Error bounds on the dipole moment μ_z of LiBe

LiBe has a bond of 2.57 Å, with z pointing from Li to Be. Ĥ is the Coulomb Hamiltonian of 3 electrons in all 26 cc-pVDZ orbitals outside a frozen core of 4 electrons, where Hartree–Fock (ROHF) fills 3σ² 4σ¹. Its rounded integrals define a finite-basis problem, not the continuum one. Energies are in mEh, with totals counted from E(ROHF) = −22.003 Eh. The lowest spin-averaged Fock levels are 3σ −287 (61% on Be), 4σ −53 (82% on Be), 5σ 20 (88% on Li), 1π 29 (88% on Li), 6σ 81 and 2π 105. Percentages are uncertified weights of orbitals on atoms and, below, of vectors in excitations i → a of the ROHF determinant (only the largest are listed).

ψ is the lowest of 1628 ²A₁ states (in C₂v), and A is the dipole moment μ_z, Σqz over all charges q, about the centre of nuclear charge (in D). Operators are projected on these states. Enclose ⟨A⟩ in ψ from the means E, a and standard deviations σ, Δ of Ĥ, A in trial states φ: Ritz vectors in the Hartree–Fock determinant's Krylov spaces. A sharp floor under the second level may be used. Bounds are rounded outwards. Widths are taken from the printed bounds; other table entries, intermediate steps and diagnostics use unrounded values.

As an exception, ratios quoted in the text come from the printed numbers. Bounds on sin θ are rounded up, and the worst-case cos θ down.

The one-electron matrix of A has the rounded eigenvalues −13.81, −9.41, …, 13.56, 18.99, and the frozen electrons add 3.53. Filling the unrounded ones from either end with 2 up spins and 1 down spin gives A₋ = −33.5 ≤ A ≤ A₊ = 55.1. Shell by shell, ROHF gives 3.535 (frozen electrons) − 2×1.631 (3σ) − 5.188 (4σ) ≈ −4.92. The determinant's Δ² = 5.64² (4σ → 5σ) + 4.51² (3σ → 4σ) + 3.26² (4σ → 8σ) + 1.69² (4σ → 6σ) + 2×1.16² (3σ → 5σ) + 2×1.03² (3σ → 8σ) + … ≈ 8.77², and its σ² = 186² is 6.4% 3σ² → 2π², 4.8% 3σ² → 2π 4π and 4.5% 3σ² → 1π 2π. The second ²A₁ level (60% 4σ → 5σ), rounded down, is β = −10. A verified Cholesky factorization of Ĥ − β plus a rank-one term proves that only ψ lies below it (this step needs the whole matrix, and is not timed below).

Write ψ = φ cos θ + χ sin θ, with χ ⊥ φ. Any admixture of levels above β adds to the spread of φ's energy, so (Temple, Eckart) tan θ ≤ σ/(β − E), which for Krylov 4 is 31.28/(−10 + 50.7): at worst, sin θ = 0.610 and cos θ = 0.7924. If B ⪰ 0 has mean b in φ, Cauchy–Schwarz gives ⟨B⟩ ≥ ⟨ψ|B|φ⟩²/b ≥ (b cos θ − Δ sin θ)²/b for a positive bracket (Weinhold). Here a = −4.90 and Δ = 8.088. For B = A + 33.5 the bracket is 28.60×0.7924 − 8.088×0.610 = 17.73, so ⟨A⟩ ≥ −33.5 + 17.73²/28.60 ≈ −23. For B = 55.1 − A the bracket is 60.00×0.7924 − 8.088×0.610 = 42.61, so ⟨A⟩ ≤ 55.1 − 42.61²/60.00 ≈ 25.

The same steps for each trial state, with the milliseconds taken to find it, give:
φ | dimension | ms | E | σ | a | Δ | sin θ ≤ | lower | upper
ROHF | 1 | <0.1 | 0.0 | 186 | −4.916 | 8.77 | no bound, as E > β | – | –
Krylov 2 | 2 | 6 | −37.3 | 97.0 | −4.96 | 8.43 | 0.963 | A₋ | 54.0
Krylov 4 | 4 | 12 | −50.7 | 31.3 | −4.90 | 8.09 | 0.610 | −22.5 | 24.8
Krylov 6 | 6 | 17 | −52.3 | 17.9 | −4.69 | 8.10 | 0.391 | −14.6 | 10.1
Krylov 8 | 8 | 24 | −53.2 | 17.4 | −4.23 | 8.29 | 0.374 | −13.8 | 9.7
Krylov 12 | 12 | 35 | −54.0 | 6.06 | −3.23 | 8.75 | 0.137 | −6.2 | 0.2
Krylov 16 | 16 | 46 | −54.1 | 1.71 | −2.81 | 8.85 | 0.0389 | −3.6 | −2.0
Krylov 24 | 24 | 68 | −54.1 | 0.0376 | −2.757 | 8.85 | 0.000852 | −2.773 | −2.742

The ROHF value, −4.9156, is first excluded by Krylov 16, and Krylov 24 proves that correlation in this space raises ⟨A⟩ by 2.142 to 2.174 D. ⟨A⟩ is negative, as Krylov 16 is the first to prove, so that the Be end is the negative one. The width at Krylov 24 is 1.4% of 2.16, the distance from ROHF's −4.92 to the uncertified true −2.76.

Diagonalization (uncertified) gives E₀ = −54.12 and ⟨A⟩ = −2.7572, and locates the slack. For some of the trial states, the table compares the bound on sin θ that an exact E₀ would allow with the true value, and then shows what the error χ is made of and how much it changes ⟨A⟩:
φ | E − E₀ | Eckart's √((E − E₀)/(β − E₀)) | true sin θ | χ | cosine of χ and (A − a)φ | linear term, sin 2θ ⟨χ, Aφ⟩ | ⟨A⟩ − a
Krylov 4 | 3.4 | 0.28 | 0.23 | 87% singles | 0.48 | 1.7 | 2.1
Krylov 6 | 1.8 | 0.21 | 0.19 | 91% singles | 0.55 | 1.6 | 1.9
Krylov 8 | 0.96 | 0.15 | 0.12 | 87% singles | 0.66 | 1.3 | 1.5
Krylov 12 | 0.10 | 0.049 | 0.032 | 84% singles | 0.85 | 0.47 | 0.47
Krylov 16 | 0.0057 | 0.012 | 0.0055 | 63% singles | 0.52 | 0.051 | 0.051

At Krylov 6, the bound on sin θ is 2.1 times the truth: it allows for an error only 44.1 above E₀, while the root-mean-square excitation is 96.4.

With Krylov 24's sin θ ≤ 0.000852, other observables are bounded too:
observable | range | ROHF | a | Δ | lower | upper
kinetic energy, ½Σp² over the 3 active electrons (in Eh) | [0.17, 3.86] | 1.2398 | 1.2897 | 0.565 | 1.2887 | 1.2907
inverse-distance sum at Be, Σ1/r over the active electrons, with r measured from the Be nucleus (in a₀⁻¹) | [0.29, 2.09] | 1.2881 | 1.2831 | 0.317 | 1.2826 | 1.2837

Varying Li–Be, with new orbitals, Krylov 24 gives:
Li–Be | β − E | σ | sin θ ≤ | range | a | Δ | lower | upper
2.20 Å | 44 | 0.0692 | 0.00157 | [−32.3, 51.4] | −3.316 | 8.29 | −3.342 | −3.289
2.57 Å | 44 | 0.0376 | 0.000852 | [−33.5, 55.1] | −2.757 | 8.85 | −2.773 | −2.742
3.50 Å | 54 | 0.0124 | 0.000232 | [−37, 65] | −0.6329 | 9.05 | −0.6372 | −0.6287
4.10 Å | 61 | 0.00595 | 9.70×10⁻⁵ | [−39, 70] | −0.1774 | 8.63 | −0.1791 | −0.1756

So ⟨A⟩ rises at each step from 2.20 Å to 4.10 Å.